Sobolev-type inequalities for a Coulomb-plus-quartic potential on the half-line

(a) A particle on the half-line x > 0, with ψ(0) = 0, has H = −d²/dx² + V with V = 2x⁴ − 4/x (ħ²/2m = 1). E₀ is its lowest energy. Bound E₀ from below by integrals over the classically allowed region.
(b) As in (a), with V = 2x⁴ − 16/x.

Bounds are rounded outwards (lower ones down, upper ones up), and integrals are rounded up. Gaps and percentages come from the rounded numbers as printed.

(a) Writing ψ = xf(x) makes f a radial function in 3 dimensions, with ∇²f = f″ + 2f′/x and weight x².

On the line, a well −v binds with energy at most κ², where κ^(2p − 1) = Cₚ∫vᵖ, C₁ = 1/2, C₂ = 3/16 and C₃ = 5/36 (Keller's sharp form of Sobolev's inequality). In the variable ln x, H ≥ μ says that the well x²(μ − V) binds with κ ≤ 1/2. V increases, so for μ = V(R) it is enough that Cₚ∫x^(2p − 1)(μ − V)ᵖ dx over (0, R) is at most (1/2)^(2p − 1).

With x = Rs, μ − V = a(1 − s⁴) + b(1/s − 1), where a = 2R⁴ and b = 4/R. Let Iₚ = ∫x^(2p − 1)(μ − V)ᵖ over (0, R).

I₁ = R²(a/3 + b/2) = 2R⁶/3 + 2R. At R = 0.49, with each term rounded up, that is at most 0.0093 + 0.98 = 0.9893, within the allowed 1, so E₀ ≥ 2·0.49⁴ − 4/0.49 > −8.05.

I₂ = R⁴(a²/12 + 11ab/84 + b²/12) = R¹²/3 + 22R⁷/21 + 4R²/3. At R = 0.65, with each term rounded up, that is at most 0.0019 + 0.0514 + 0.5634 = 0.6167, within the allowed 2/3, so E₀ ≥ 2·0.65⁴ − 4/0.65 > −5.80.

I₃ = R⁶(8a³/315 + 68a²b/1365 + ab²/24 + b³/60) = 64R¹⁸/315 + 1088R¹³/1365 + 4R⁸/3 + 16R³/15. At R = 0.55, with each term rounded up, that is at most 0.0001 + 0.0004 + 0.0112 + 0.1775 = 0.1892, within the allowed 9/40, so E₀ ≥ 2·0.55⁴ − 4/0.55 > −7.09.

Upper bound. The mean energy of any trial state is at least E₀. The state f = e^(−ax) has ⟨xⁿ⁺¹⟩/⟨xⁿ⟩ = (n + 3)/(2a), and kinetic energy a². So ⟨H⟩ = a² + 45/a⁴ − 4a, which has a minimum near a = 2.67, and a = 5/2 gives E₀ ≤ 25/4 + 144/125 − 10 = −1299/500 < −2.59.

A more flexible state does better. Take f = (1 + 4x)φ with φ = e^(−4x), so that f′/φ = −16x. Averaging over the normalized φ², ⟨xⁿ⁺¹⟩/⟨xⁿ⟩ = (n + 3)/8, so ⟨1/x⟩ = 4, ⟨x⟩ = 3/8, ⟨x²⟩ = 3/16, ⟨x⁴⟩ = 45/512, ⟨x⁵⟩ = 315/4096 and ⟨x⁶⟩ = 315/4096. Then
  norm = ⟨16x² + 8x + 1⟩ = 3 + 3 + 1 = 7
  kinetic = ⟨256x²⟩ = 48
  potential = ⟨32x⁶ + 16x⁵ + 2x⁴ − 64x − 32 − 4/x⟩ = 315/128 + 315/256 + 45/256 − 24 − 32 − 16 = −8721/128
and E₀ ≤ (48 − 8721/128)/7 = −2577/896 < −2.87.

So −5.80 ≤ E₀ ≤ −2.87, a gap of 48% of the kinetic energy (6.14). Numerically (uncertified) E₀ ≈ −3.021. On the same scale the lower bounds −8.05, −5.80 and −7.09 miss it by 82%, 45% and 66%, and the upper bounds −2.59 and −2.87 by 7.0% and 2.5%.

(b) With x = Rs, μ − V = a(1 − s⁴) + b(1/s − 1), where a = 2R⁴ and b = 16/R.

I₁ = R²(a/3 + b/2) = 2R⁶/3 + 8R. At R = 0.1225, with each term rounded up, that is at most 0.0001 + 0.98 = 0.9801, within the allowed 1, so E₀ ≥ 2·0.1225⁴ − 16/0.1225 > −130.612.

I₂ = R⁴(a²/12 + 11ab/84 + b²/12) = R¹²/3 + 88R⁷/21 + 64R²/3. At R = 0.175, with each term rounded up, that is at most 0.0001 + 0.0001 + 0.6534 = 0.6536, within the allowed 2/3, so E₀ ≥ 2·0.175⁴ − 16/0.175 > −91.427.

I₃ = R⁶(8a³/315 + 68a²b/1365 + ab²/24 + b³/60) = 64R¹⁸/315 + 4352R¹³/1365 + 64R⁸/3 + 1024R³/15. At R = 0.1475, with each term rounded up, that is at most 0.0001 + 0.0001 + 0.0001 + 0.2191 = 0.2194, within the allowed 9/40, so E₀ ≥ 2·0.1475⁴ − 16/0.1475 > −108.474.

Upper bound. The state f = e^(−ax) has ⟨xⁿ⁺¹⟩/⟨xⁿ⟩ = (n + 3)/(2a), and kinetic energy a². So ⟨H⟩ = a² + 45/a⁴ − 16a, which has a minimum near a = 8.00, and a = 8 gives E₀ ≤ 64 + 45/4096 − 128 < −63.989.

So −91.427 ≤ E₀ ≤ −63.989, a gap of 43% of the kinetic energy (64.0). Numerically (uncertified) E₀ ≈ −63.9890. On the same scale the lower bounds −130.612, −91.427 and −108.474 miss it by 104%, 43% and 70%, and the upper by under 0.0001%.